Inner projections for two anyons with statistics parameter 1/4 in a trap, with inverse-quartic repulsion

Two anyons in a plane gain the phase exp(iπα), α = 1/4, on exchange, and their wavefunction vanishes at contact. They have H = ½(p₁² + p₂² + r₁² + r₂²) + V in oscillator units, with V = 20/r⁴ at distance r. E is the lowest level with relative angular momentum −2 + α and an unexcited centre of mass.

Bounds are rounded outwards (lower ones down, upper ones up). Gaps come from the printed numbers.

Write the state as f(r) times the free r^(7/4) exp(−r²/4). On f, H = 15/4 + K + V, and means ⟨…⟩ have the weight r^(9/2) exp(−r²/2). Here Krᵏ = k rᵏ − k(k + 7/2) rᵏ⁻², so Kr = −(9/2)/r + r and Kr² = −11 + 2r². Its levels are 0, 2, 4, … ⟨Krᵏ⟩ = 0 and ⟨r⟩ = μ = √2 Γ(13/4)/Γ(11/4) ≈ 2.241535 give ⟨r⁻¹⟩ = (2/9)μ, ⟨r²⟩ = 11/2, ⟨r³⟩ = (13/2)μ, ⟨r⁴⟩ = 165/4, ⟨r⁵⟩ = (221/4)μ, ⟨r⁶⟩ = 3135/8, ⟨r⁷⟩ = (4641/8)μ and ⟨r⁸⟩ = 72105/16.

Schwarz's inequality gives V ≥ |g⟩⟨g|/⟨g²/V⟩ for any g. Choosing g = (K − ε)f makes this weaker repulsion solvable: it lifts as many of K's levels above ε as the quadratic form G = ⟨fg⟩ + ⟨g²/V⟩ has negative directions. Try f = 1, with Kf = 0 and 1/V = r⁴/20:
⟨r⁴f²⟩ = ⟨r⁴⟩ = 165/4.
So G = (33/16)ε² − ε, negative from 0 to 0.485. Hence E − 15/4 ≥ 0.484.

At ε = 0.974, one level must be lifted:
f = 1 − 1.11r + 0.0118r²
g = 4.995/r − 1.1038 − 0.02886r + 0.0121068r²
⟨fg⟩ ≈ −1.370077
⟨g²/V⟩ ≈ 1.370061.
G ≈ −0.000016 < 0, so E − 15/4 ≥ 0.974. Bazley's projection on 1, 2, 4, 8 and 16 of K's eigenfunctions gives 0.484, 0.814, 0.966, 0.98096 and 0.98130.

Building f from the first n of 1, r, r², …, with Rayleigh–Ritz in the same, encloses E − 15/4. Gaps are relative to V's shift of this level, about 0.982.
n | lower | upper | gap | time
2 | 0.973 | 1.043 | 7.1% | 7 ms
3 | 0.974 | 1.003 | 3.0% | 8 ms
4 | 0.9760 | 0.9854 | 0.96% | 10 ms
6 | 0.9810 | 0.9824 | 0.14% | 20 ms
8 | 0.98167 | 0.98193 | 0.026% | 30 ms
12 | 0.981737 | 0.981762 | 0.0025% | 60 ms
16 | 0.9817462 | 0.9817481 | 0.00019% | 0.10 s
24 | 0.981747552 | 0.981747594 | 4.3×10⁻⁶% | 0.21 s
So 4.731747552 ≤ E ≤ 4.731747594.